C₂¹⁰⁺ at a bond length of 0.18: a two-sided bound from Temple's inequality, with a James–Coolidge function

Electrons 1 and 2 move around two fixed nuclei on the z axis: A, of charge 6, at z = −0.09, and B, of charge 6, at z = 0.09. Electron 1's distances from them are a₁ and b₁, electron 2's are a₂ and b₂, u is the distance between the electrons, and ∇ acts on the coordinates of both. E is the ground-state energy. In atomic units, without the constant Coulomb energy between A and B,
  H = −∇²/2 + V, with V = −6/a₁ − 6/a₂ − 6/b₁ − 6/b₂ + 1/u.
The task is to bound E from both sides, without a basis set. Proved bounds are rounded outwards at each step, starting from unrounded values, and the window comes from the printed bounds.

Use the prolate spheroidal coordinates λ₁ = (a₁ + b₁)/0.18 and μ₁ = (a₁ − b₁)/0.18, let p₁ = λ₁² − μ₁², and likewise for electron 2, so that V = 1/u − 400λ₁/(3p₁) − 400λ₂/(3p₂). The ground state is unique and positive, so it is a function of λ₁, μ₁, λ₂, μ₂ and u that is symmetric in 1 and 2, and even when μ₁ and μ₂ both change sign. With Δ = ∇²,
  |∇λ₁|² = 10000(λ₁² − 1)/(81p₁), |∇μ₁|² = 10000(1 − μ₁²)/(81p₁), |∇u|² = 2, Δλ₁ = 20000λ₁/(81p₁), Δμ₁ = −20000μ₁/(81p₁), Δu = 4/u,
  ∇λ₁·∇u = (λ₁(p₁ − λ₂² − μ₂² + 10000u²/81) + 2λ₂μ₁μ₂)/(2up₁),
  ∇μ₁·∇u = −(μ₁(−p₁ − λ₂² − μ₂² + 10000u²/81) + 2λ₁λ₂μ₂)/(2up₁),
and likewise with 1 and 2 exchanged. The other products of gradients are 0.

Let E₁ be the next level among states of this form. On these states (H − E)(H − E₁) ≥ 0, as no level lies between. For a trial state with mean ⟨H⟩ < E₁ and variance σ² = ⟨H²⟩ − ⟨H⟩², that gives
  ⟨H⟩ − σ²/(E₁ − ⟨H⟩) ≤ E ≤ ⟨H⟩ (Temple's inequality).
E₁ may be replaced by a proved lower bound that is still above ⟨H⟩, but not by a variational estimate, which is too high. So first bound E₁ from below.

Leaving out the repulsion can only lower each level, and leaves sums of two orbital energies. The two orbitals have opposite angular momenta about the axis, and a larger angular momentum costs more. The lowest such state of this form is 1σg², and every other is at least as high as 1σg2σg, 1σu² or 1πu².

To bound the orbital energies from below, let T = (k² − ∇²)/2 for one electron, and let −U be its attraction to the nuclei. By the Birman–Schwinger principle, it has as many levels below −k²/2 as kT⁻¹U has eigenvalues above k. For one nucleus of charge Z, that operator's eigenvalues are Z/n, and its eigenfunctions are the Sturmians of shell n, which are hydrogen-like orbitals that all have the exponent k. Keep the shells n ≤ N on each nucleus, and raise its other eigenvalues to Z/(N + 1). The result is the constant 12/(N + 1) plus an operator of finite rank, whose eigenvalues come from the Sturmians' overlaps, such as (1 + kR) exp(−kR) for two 1s Sturmians a distance R apart. Solving for k, separately for each parity in x, y and z, gives these lower bounds:
  orbital | N = 1 | N = 2 | N = 3
  1σg | −53.46 | −51.72 | −51.31
  2σg | −18.01 | −15.67 | −15.27
  1σu | −25.18 | −21.60 | −21.02
  1πu | −18.01 | −17.09 | −16.99
Those for N = 3 were verified in interval arithmetic. They give −66.58 for 1σg2σg, −42.04 for 1σu² and −33.98 for 1πu², which proves E₁ ≥ −66.58.

Now take ψ = P exp(−S), with P a polynomial and S = α(λ₁ + λ₂). Then
  Hψ = (WP + ∇S·∇P − ΔP/2) exp(−S), with W = V + ΔS/2 − |∇S|²/2.
If every term of P has a factor 1 + u/2 or u², the pole 1/u cancels. The variance is the mean square of Hψ/ψ − ⟨H⟩, the deviation of the local energy. The tables of regions show where that is large, but do not steer the search. Each round screens the unused terms in a fixed list of 42, with rough integrals and exponents. It shortlists the three that look best and, at random, up to three that look poorer, optimizes these more accurately, and keeps whichever gives the least σ². From round 4 on, it also keeps the runner-up, not counting near-ties, if that cuts σ² by a further 12% or so. For each state that is kept, P is optimized again after S is rounded. These rounds are only computed, and the last state is then treated rigorously.

Start with S = 0.87(λ₁ + λ₂) and P = 1 + u/2.
Then ⟨H⟩ ≈ −96.2 and σ² ≈ 180. Temple's correction is about 180/30 ≈ 6.0.

Round 1. Of five regions, which may overlap, these have the largest shares of the variance:
  region | probability | share of σ² | mean deviation there
  an electron within 0.05 of a nucleus | 10% | 57% | −16
  μ₁μ₂ > 0.4 | 9% | 22% | −14
  μ₁μ₂ < −0.4 | 10% | 21% | −12
With the parameters that minimize σ² for each shortlisted term:
  term | its coefficient | ⟨H⟩ | σ²
  (1 + u/2)(λ₁μ₂² + λ₂μ₁²) | 0.051 | −96.64 | 38.4
  (1 + u/2)(μ₁⁴μ₂² + μ₁²μ₂⁴) | 0.086 | −96.43 | 120
  μ₁μ₂u³ | −2.2 | −96.21 | 170
  (1 + u/2)(μ₁² + μ₂²) | 0.15 | −96.71 | 5.85
  (1 + u/2)(λ₁μ₁² + λ₂μ₂²) | 0.13 | −96.52 | 36.5
Keep (1 + u/2)(μ₁² + μ₂²). Rounded, S = 0.84(λ₁ + λ₂) and P = (1 + u/2)(1 + 0.15(μ₁² + μ₂²)).
Then ⟨H⟩ ≈ −96.71 and σ² ≈ 5.9. Temple's correction is about 5.9/30 ≈ 0.20.

Round 2. Of five regions, which may overlap, these have the largest shares of the variance:
  region | probability | share of σ² | mean deviation there
  an electron within 0.05 of a nucleus | 11% | 26% | 1.1
  an electron over 0.3 from both nuclei | 15% | 21% | 1.8
  μ₁μ₂ > 0.4 | 10% | 19% | −1.5
With the parameters that minimize σ² for each shortlisted term:
  term | its coefficient | ⟨H⟩ | σ²
  u²(λ₁ + λ₂) | −0.066 | −96.74 | 3.65
  u² | −0.57 | −96.75 | 2.62
  (1 + u/2)(λ₁μ₁μ₂ + λ₂μ₁μ₂) | 0.0037 | −96.71 | 5.69
  u³ | −0.71 | −96.74 | 4.00
  (1 + u/2)(λ₁μ₁³μ₂ + λ₂μ₁μ₂³) | 0.0036 | −96.71 | 5.72
Keep u². Rounded, S = 0.826(λ₁ + λ₂) and P = (1 + u/2)(1 + 0.15(μ₁² + μ₂²)) − 0.6u².
Then ⟨H⟩ ≈ −96.75 and σ² ≈ 2.6. Temple's correction is about 2.6/30 ≈ 0.087.

Round 3. Of five regions, which may overlap, these have the largest shares of the variance:
  region | probability | share of σ² | mean deviation there
  an electron within 0.05 of a nucleus | 11% | 41% | 0.5
  an electron over 0.3 from both nuclei | 15% | 22% | 0.9
  μ₁μ₂ > 0.4 | 11% | 25% | 0.1
With the parameters that minimize σ² for each shortlisted term:
  term | its coefficient | ⟨H⟩ | σ²
  λ₁λ₂(1 + u/2) | no gain (meaning under about 1%)
  (1 + u/2)(λ₁² + λ₂²) | −0.0028 | −96.76 | 2.28
  μ₁²μ₂²u² | no gain
  (1 + u/2)(μ₁⁴μ₂² + μ₁²μ₂⁴) | 0.0098 | −96.75 | 2.15
  (1 + u/2)(λ₁²λ₂ + λ₁λ₂²) | −0.00014 | −96.75 | 2.59
One more, within 2% of the best, is left out of the table.
Keep (1 + u/2)(μ₁⁴μ₂² + μ₁²μ₂⁴). Rounded, S = 0.825(λ₁ + λ₂) and P = (1 + u/2)(1 + 0.145(μ₁² + μ₂²) + 0.01(μ₁⁴μ₂² + μ₁²μ₂⁴)) − 0.6u².
Then ⟨H⟩ ≈ −96.75 and σ² ≈ 2.2. Temple's correction is about 2.2/30 ≈ 0.073.

Round 4. Of five regions, which may overlap, these have the largest shares of the variance:
  region | probability | share of σ² | mean deviation there
  an electron within 0.05 of a nucleus | 11% | 32% | 0.3
  an electron over 0.3 from both nuclei | 15% | 26% | 0.9
  μ₁μ₂ > 0.4 | 11% | 21% | 0.2
With the parameters that minimize σ² for each shortlisted term:
  term | its coefficient | ⟨H⟩ | σ²
  (1 + u/2)(λ₁² + λ₂²) | −0.0028 | −96.76 | 1.80
  u³(λ₁ + λ₂) | 0.015 | −96.75 | 2.11
  (1 + u/2)(λ₁³ + λ₂³) | −0.00029 | −96.75 | 1.97
  u²(μ₁² + μ₂²) | −0.076 | −96.75 | 1.99
Keep (1 + u/2)(λ₁² + λ₂²). Rounded, S = 0.82(λ₁ + λ₂) and P = (1 + u/2)(1 + 0.14(μ₁² + μ₂²) + 0.01(μ₁⁴μ₂² + μ₁²μ₂⁴) − 0.0026(λ₁² + λ₂²)) − 0.5u².
Then ⟨H⟩ ≈ −96.76 and σ² ≈ 1.8. Temple's correction is about 1.8/30 ≈ 0.060.

Round 5. Of five regions, which may overlap, these have the largest shares of the variance:
  region | probability | share of σ² | mean deviation there
  an electron within 0.05 of a nucleus | 11% | 38% | within ±0.05
  an electron over 0.3 from both nuclei | 14% | 25% | 0.2
  μ₁μ₂ > 0.4 | 11% | 21% | −0.1
With the parameters that minimize σ² for each shortlisted term:
  term | its coefficient | ⟨H⟩ | σ²
  μ₁³μ₂³(1 + u/2) | 0.0040 | −96.76 | 1.77
  (1 + u/2)(λ₁²μ₂² + λ₂²μ₁²) | −0.00095 | −96.76 | 1.45
  u²(μ₁² + μ₂²) | −0.12 | −96.76 | 1.41
  (1 + u/2)(λ₁ + λ₂) | 0.071 | −96.76 | 1.15
Keep (1 + u/2)(λ₁ + λ₂). Rounded, S = 0.86(λ₁ + λ₂) and P = (1 + u/2)(1 + 0.17(μ₁² + μ₂²) + 0.011(μ₁⁴μ₂² + μ₁²μ₂⁴) − 0.007(λ₁² + λ₂²) + 0.067(λ₁ + λ₂)) − 0.6u².
Then ⟨H⟩ ≈ −96.76 and σ² ≈ 1.2. Temple's correction is about 1.2/30 ≈ 0.040.

Round 6. With the parameters that minimize σ² for each shortlisted term:
  term | its coefficient | ⟨H⟩ | σ²
  u²(λ₁μ₂² + λ₂μ₁²) | no gain
  (1 + u/2)(λ₁μ₂² + λ₂μ₁²) | 0.0053 | −96.758 | 1.09
  u²(λ₁² + λ₂²) | 0.0095 | −96.760 | 0.907
  (1 + u/2)(λ₁³ + λ₂³) | 0.0018 | −96.761 | 0.742
  λ₁λ₂u² | 0.0080 | −96.758 | 1.09
  u³ | 0.67 | −96.760 | 0.893
The table's best two together give σ² ≈ 0.610.
Keep (1 + u/2)(λ₁³ + λ₂³) and u³. Rounded, S = 0.86(λ₁ + λ₂) and P = (1 + u/2)(1 + 0.18(μ₁² + μ₂²) + 0.01(μ₁⁴μ₂² + μ₁²μ₂⁴) − 0.0197(λ₁² + λ₂²) + 0.096(λ₁ + λ₂) + 0.0015(λ₁³ + λ₂³)) − 0.88u² + 0.5u³.
Then ⟨H⟩ ≈ −96.762 and σ² ≈ 0.63. Temple's correction is about 0.63/30 ≈ 0.021.

Round 7. Of five regions, which may overlap, these have the largest shares of the variance:
  region | probability | share of σ² | mean deviation there
  an electron within 0.05 of a nucleus | 11% | 32% | 0.1
  an electron over 0.3 from both nuclei | 14% | 19% | −0.3
  μ₁μ₂ > 0.4 | 10% | 23% | 0.1
With the parameters that minimize σ² for each shortlisted term:
  term | its coefficient | ⟨H⟩ | σ²
  μ₁²μ₂²u² | −0.088 | −96.762 | 0.586
  u²(λ₁μ₁μ₂ + λ₂μ₁μ₂) | −0.0077 | −96.762 | 0.604
  μ₁μ₂u³ | no gain
  u²(λ₁² + λ₂²) | −0.010 | −96.762 | 0.553
Two more, within 2% of the best, are left out of the table.
Keep u²(λ₁² + λ₂²). Rounded, S = 0.86(λ₁ + λ₂) and P = (1 + u/2)(1 + 0.18(μ₁² + μ₂²) + 0.01(μ₁⁴μ₂² + μ₁²μ₂⁴) − 0.022(λ₁² + λ₂²) + 0.1(λ₁ + λ₂) + 0.0021(λ₁³ + λ₂³)) − 0.97u² + u³ − 0.01u²(λ₁² + λ₂²).
Then ⟨H⟩ ≈ −96.762 and σ² ≈ 0.56. Temple's correction is about 0.56/30 ≈ 0.019.

Round 8. With the parameters that minimize σ² for each shortlisted term:
  term | its coefficient | ⟨H⟩ | σ²
  u²(μ₁² + μ₂²) | −0.088 | −96.762 | 0.492
  (1 + u/2)(μ₁³μ₂ + μ₁μ₂³) | 0.0014 | −96.762 | 0.545
  μ₁μ₂(1 + u/2) | −0.0072 | −96.763 | 0.514
  u³(μ₁² + μ₂²) | −0.13 | −96.762 | 0.507
Keep u²(μ₁² + μ₂²). Rounded, S = 0.84(λ₁ + λ₂) and P = (1 + u/2)(1 + 0.168(μ₁² + μ₂²) + 0.01(μ₁⁴μ₂² + μ₁²μ₂⁴) − 0.02(λ₁² + λ₂²) + 0.066(λ₁ + λ₂) + 0.0018(λ₁³ + λ₂³)) − 0.8u² + 0.97u³ − 0.009u²(λ₁² + λ₂²) − 0.09u²(μ₁² + μ₂²).
Then ⟨H⟩ ≈ −96.762 and σ² ≈ 0.51. Temple's correction is about 0.51/30 ≈ 0.017.

Round 9. Of five regions, which may overlap, these have the largest shares of the variance:
  region | probability | share of σ² | mean deviation there
  an electron within 0.05 of a nucleus | 11% | 33% | within ±0.05
  an electron over 0.3 from both nuclei | 14% | 19% | −0.3
  μ₁μ₂ > 0.4 | 10% | 19% | 0.2
With the parameters that minimize σ² for each shortlisted term:
  term | its coefficient | ⟨H⟩ | σ²
  (1 + u/2)(λ₁μ₁μ₂ + λ₂μ₁μ₂) | −0.0028 | −96.763 | 0.426
  λ₁λ₂μ₁μ₂(1 + u/2) | −0.0027 | −96.763 | 0.440
  (1 + u/2)(λ₁μ₂² + λ₂μ₁²) | 0.0039 | −96.762 | 0.478
  μ₁μ₂u² | −0.060 | −96.762 | 0.476
One more, within 2% of the best, is left out of the table.
Keep (1 + u/2)(λ₁μ₁μ₂ + λ₂μ₁μ₂). Rounded, S = 0.83(λ₁ + λ₂) and P = (1 + u/2)(1 + 0.163(μ₁² + μ₂²) + 0.011(μ₁⁴μ₂² + μ₁²μ₂⁴) − 0.018(λ₁² + λ₂²) + 0.05(λ₁ + λ₂) + 0.0017(λ₁³ + λ₂³) − 0.003(λ₁μ₁μ₂ + λ₂μ₁μ₂)) − 0.84u² + 0.9u³ − 0.008u²(λ₁² + λ₂²) − 0.12u²(μ₁² + μ₂²).
Then ⟨H⟩ ≈ −96.762 and σ² ≈ 0.44. Temple's correction is about 0.44/30 ≈ 0.015.

Round 10. With the parameters that minimize σ² for each shortlisted term:
  term | its coefficient | ⟨H⟩ | σ²
  (1 + u/2)(λ₁μ₁²μ₂² + λ₂μ₁²μ₂²) | no gain
  (1 + u/2)(λ₁μ₁⁴ + λ₂μ₂⁴) | 0.0024 | −96.763 | 0.385
Two more, within 2% of the best, are left out of the table.
Keep (1 + u/2)(λ₁μ₁⁴ + λ₂μ₂⁴). Rounded, S = 0.84(λ₁ + λ₂) and P = (1 + u/2)(1 + 0.166(μ₁² + μ₂²) + 0.01(μ₁⁴μ₂² + μ₁²μ₂⁴) − 0.019(λ₁² + λ₂²) + 0.0655(λ₁ + λ₂) + 0.0018(λ₁³ + λ₂³) − 0.003(λ₁μ₁μ₂ + λ₂μ₁μ₂) + 0.0024(λ₁μ₁⁴ + λ₂μ₂⁴)) − 0.9u² + u³ − 0.009u²(λ₁² + λ₂²) − 0.1u²(μ₁² + μ₂²).
Then ⟨H⟩ ≈ −96.763 and σ² ≈ 0.40. Temple's correction is about 0.40/30 ≈ 0.013.

Round 11. Of five regions, which may overlap, these have the largest shares of the variance:
  region | probability | share of σ² | mean deviation there
  an electron within 0.05 of a nucleus | 11% | 31% | −0.2
  an electron over 0.3 from both nuclei | 14% | 27% | −0.1
  μ₁μ₂ > 0.4 | 10% | 25% | −0.1
With the parameters that minimize σ² for each shortlisted term:
  term | its coefficient | ⟨H⟩ | σ²
  (1 + u/2)(λ₁μ₁μ₂³ + λ₂μ₁³μ₂) | 0.0013 | −96.763 | 0.370
  λ₁λ₂(1 + u/2) | −0.0022 | −96.763 | 0.356
  (1 + u/2)(λ₁μ₂² + λ₂μ₁²) | 0.0085 | −96.763 | 0.320
  (1 + u/2)(λ₁²λ₂ + λ₁λ₂²) | −0.00023 | −96.763 | 0.355
  (1 + u/2)(μ₁⁴ + μ₂⁴) | no gain
Keep (1 + u/2)(λ₁μ₂² + λ₂μ₁²). Rounded, S = 0.87(λ₁ + λ₂) and P = (1 + u/2)(1 + 0.17(μ₁² + μ₂²) + 0.011(μ₁⁴μ₂² + μ₁²μ₂⁴) − 0.022(λ₁² + λ₂²) + 0.115(λ₁ + λ₂) + 0.002(λ₁³ + λ₂³) − 0.004(λ₁μ₁μ₂ + λ₂μ₁μ₂) + 0.004(λ₁μ₁⁴ + λ₂μ₂⁴) + 0.008(λ₁μ₂² + λ₂μ₁²)) − 1.04u² + 1.2u³ − 0.012u²(λ₁² + λ₂²) − 0.16u²(μ₁² + μ₂²).
Then ⟨H⟩ ≈ −96.763 and σ² ≈ 0.33. Temple's correction is about 0.33/30 ≈ 0.011.

Round 12. With the parameters that minimize σ² for each shortlisted term:
  term | its coefficient | ⟨H⟩ | σ²
  λ₁λ₂(1 + u/2) | −0.0017 | −96.763 | 0.311
  μ₁²μ₂²(1 + u/2) | 0.023 | −96.763 | 0.268
  (1 + u/2)(λ₁λ₂μ₁² + λ₁λ₂μ₂²) | 0.0049 | −96.764 | 0.258
  (1 + u/2)(λ₁²μ₁μ₂ + λ₂²μ₁μ₂) | 0.0010 | −96.763 | 0.306
  u⁴ | −0.59 | −96.763 | 0.309
  (1 + u/2)(λ₁μ₁² + λ₂μ₂²) | 0.010 | −96.764 | 0.252
Keep (1 + u/2)(λ₁μ₁² + λ₂μ₂²). Rounded, S = 0.89(λ₁ + λ₂) and P = (1 + u/2)(1 + 0.165(μ₁² + μ₂²) + 0.013(μ₁⁴μ₂² + μ₁²μ₂⁴) − 0.0215(λ₁² + λ₂²) + 0.144(λ₁ + λ₂) + 0.0021(λ₁³ + λ₂³) − 0.005(λ₁μ₁μ₂ + λ₂μ₁μ₂) + 0.004(λ₁μ₁⁴ + λ₂μ₂⁴) + 0.0135(λ₁μ₂² + λ₂μ₁²) + 0.01(λ₁μ₁² + λ₂μ₂²)) − 1.2u² + 1.32u³ − 0.013u²(λ₁² + λ₂²) − 0.2u²(μ₁² + μ₂²).
Then ⟨H⟩ ≈ −96.763 and σ² ≈ 0.26. Temple's correction is about 0.26/30 ≈ 0.0087.
One more round still finds a gain, but only 12 rounds were planned, so stop here.

For the last state kept, Neumann's expansion of 1/u reduces the integrals to one dimension, where they were enclosed in interval arithmetic. One term of (Hψ)² has a factor 1/u², which that expansion can't treat. It is the square of a vector's component along the line between the electrons, and where they are close it was bounded by the whole vector's square, which adds a little to the variance. The result is ⟨H⟩ ≈ −96.763450 and σ² ≤ 0.264. Temple's correction is at most 0.264/30.1 ≤ 0.00878, which proves −96.77223 ≤ E ≤ −96.76344, a window of 0.0088.